A bound from hypervirial identities for a quartic potential on the half-line

(a) A particle on the half-line x > 0, with ψ(0) = 0, has H = −d²/dx² + V with V = x⁴/4 + x²/4 + x (ħ²/2m = 1). E₀ is its lowest energy. Bound E₀ from below using only the relations between the moments of an eigenstate.
(b) As in (a), with V = x⁴/2 + x²/4 + x.
(c) As in (a), with V = 2x⁴ + x²/4 + x.

Bounds are rounded outwards (lower ones down, upper ones up). Gaps and percentages come from the rounded numbers as printed.

(a) Writing ψ = xf(x) makes f a radial function in 3 dimensions, with ∇²f = f″ + 2f′/x and weight x².

In an eigenstate the commutator of H with xⁿ⁺¹ d/dx averages to zero. Eliminating f′² by the equation of motion leaves E⟨xⁿ⟩ = ⟨xⁿV + xⁿ⁺¹V′/(2n + 2)⟩ − (n(n − 1)/4)⟨xⁿ⁻²⟩. A combination of these reads E⟨w⟩ = ⟨wU⟩, and if its weight w(x) is positive then E ≥ inf U.

Here
  n = 1: E⟨x⟩ = ⟨x⁵/2 + 3x³/8 + 5x²/4⟩
  n = 2: E⟨x²⟩ = ⟨5x⁶/12 + x⁴/3 + 7x³/6 − 1/2⟩
  n = 3: E⟨x³⟩ = ⟨3x⁷/8 + 5x⁵/16 + 9x⁴/8 − 3x/2⟩
The weight w = x³ − 11x²/4 + 2x = x(x − 11/8)² + 7x/64 gives wU = 3x⁷/8 − 55x⁶/48 + 21x⁵/16 + 5x⁴/24 − 59x³/24 + 5x²/2 − 3x/2 + 11/8, and
  x(4x² − 11x + 8)(U − 2) = 3x⁷/2 − 55x⁶/12 + 21x⁵/4 + 5x⁴/6 − 107x³/6 + 32x² − 22x + 11/2 = (x − 2/3)²[(x − 4/3)²(3x³/2 + 17x²/12 + 9x/4 + 371/54) + x²/9 + 35x/54] + 88x/243 + 313/4374 ≥ 0
so E₀ ≥ 2.

Upper bound. The mean energy of any trial state is at least E₀. The state f = e^(−a²x²/2) has ⟨xⁿ⁺²⟩/⟨xⁿ⟩ = (n + 3)/(2a²) and ⟨x⟩ = 2/(√π·a), and kinetic energy 3a²/2. So ⟨H⟩ = 3a²/2 + 15/(16a⁴) + 3/(8a²) + 2/(√π·a), which has a minimum near a = 1.13, and a = 7/6 gives E₀ ≤ 49/24 + 1215/2401 + 27/98 + 12/(7√π) < 3.791.

So 2.000 ≤ E₀ ≤ 3.791, a gap of 47% of the zero-point energy. Numerically (uncertified) E₀ ≈ 3.7741. On the same scale the lower bound misses it by 47%, and the upper by 0.45%.

(b) Here
  n = 1: E⟨x⟩ = ⟨x⁵ + 3x³/8 + 5x²/4⟩
  n = 2: E⟨x²⟩ = ⟨5x⁶/6 + x⁴/3 + 7x³/6 − 1/2⟩
  n = 3: E⟨x³⟩ = ⟨3x⁷/4 + 5x⁵/16 + 9x⁴/8 − 3x/2⟩
The weight w = x³ − 14x²/5 + 2x = x(x − 7/5)² + x/25 gives wU = 3x⁷/4 − 7x⁶/3 + 37x⁵/16 + 23x⁴/120 − 151x³/60 + 5x²/2 − 3x/2 + 7/5, and
  x(5x² − 14x + 10)(U − 11/5) = 15x⁷/4 − 35x⁶/3 + 185x⁵/16 + 23x⁴/24 − 283x³/12 + 433x²/10 − 59x/2 + 7 = (15/4)x⁵(x − 14/9)² + (x − 2/3)²[(x − 1)²(1075x/432 + 1337/162) + (x − 8/3)² + 293x/1296 + 125/324] + 89x³/648 + 2179x²/14580 ≥ 0
so E₀ ≥ 11/5 = 2.2.

Upper bound. The state f = e^(−a²x²/2) has ⟨xⁿ⁺²⟩/⟨xⁿ⟩ = (n + 3)/(2a²) and ⟨x⟩ = 2/(√π·a), and kinetic energy 3a²/2. So ⟨H⟩ = 3a²/2 + 15/(8a⁴) + 3/(8a²) + 2/(√π·a), which has a minimum near a = 1.24, and a = 5/4 gives E₀ ≤ 75/32 + 96/125 + 6/25 + 8/(5√π) < 4.255.

So 2.200 ≤ E₀ ≤ 4.255, a gap of 49% of the zero-point energy. Numerically (uncertified) E₀ ≈ 4.2371. On the same scale the lower bound misses it by 48%, and the upper by 0.42%.

(c) Here
  n = 1: E⟨x⟩ = ⟨4x⁵ + 3x³/8 + 5x²/4⟩
  n = 2: E⟨x²⟩ = ⟨10x⁶/3 + x⁴/3 + 7x³/6 − 1/2⟩
  n = 3: E⟨x³⟩ = ⟨3x⁷ + 5x⁵/16 + 9x⁴/8 − 3x/2⟩
The weight w = x³ − 17x²/8 + 19x/16 = x(x − 17/16)² + 15x/256 gives wU = 3x⁷ − 85x⁶/12 + 81x⁵/16 + 5x⁴/12 − 781x³/384 + 95x²/64 − 3x/2 + 17/16, and
  x(16x² − 34x + 19)(U − 5/2) = 48x⁷ − 340x⁶/3 + 81x⁵ + 20x⁴/3 − 1741x³/24 + 435x²/4 − 143x/2 + 17 = (x − 2/3)²[(x − 1)²(48x³ + 171x²/4 + 243x/8 + 153/4) + 47x⁴/12 + 73x³/72] + 7x⁴/36 + 1069x³/324 ≥ 0
so E₀ ≥ 5/2 = 2.5.

Upper bound. The state f = e^(−a²x²/2) has ⟨xⁿ⁺²⟩/⟨xⁿ⟩ = (n + 3)/(2a²) and ⟨x⟩ = 2/(√π·a), and kinetic energy 3a²/2. So ⟨H⟩ = 3a²/2 + 15/(2a⁴) + 3/(8a²) + 2/(√π·a), which has a minimum near a = 1.51, and a = 3/2 gives E₀ ≤ 27/8 + 40/27 + 1/6 + 4/(3√π) < 5.776.

So 2.500 ≤ E₀ ≤ 5.776, a gap of 57% of the zero-point energy. Numerically (uncertified) E₀ ≈ 5.7338. On the same scale the lower bound misses it by 56%, and the upper by 0.74%.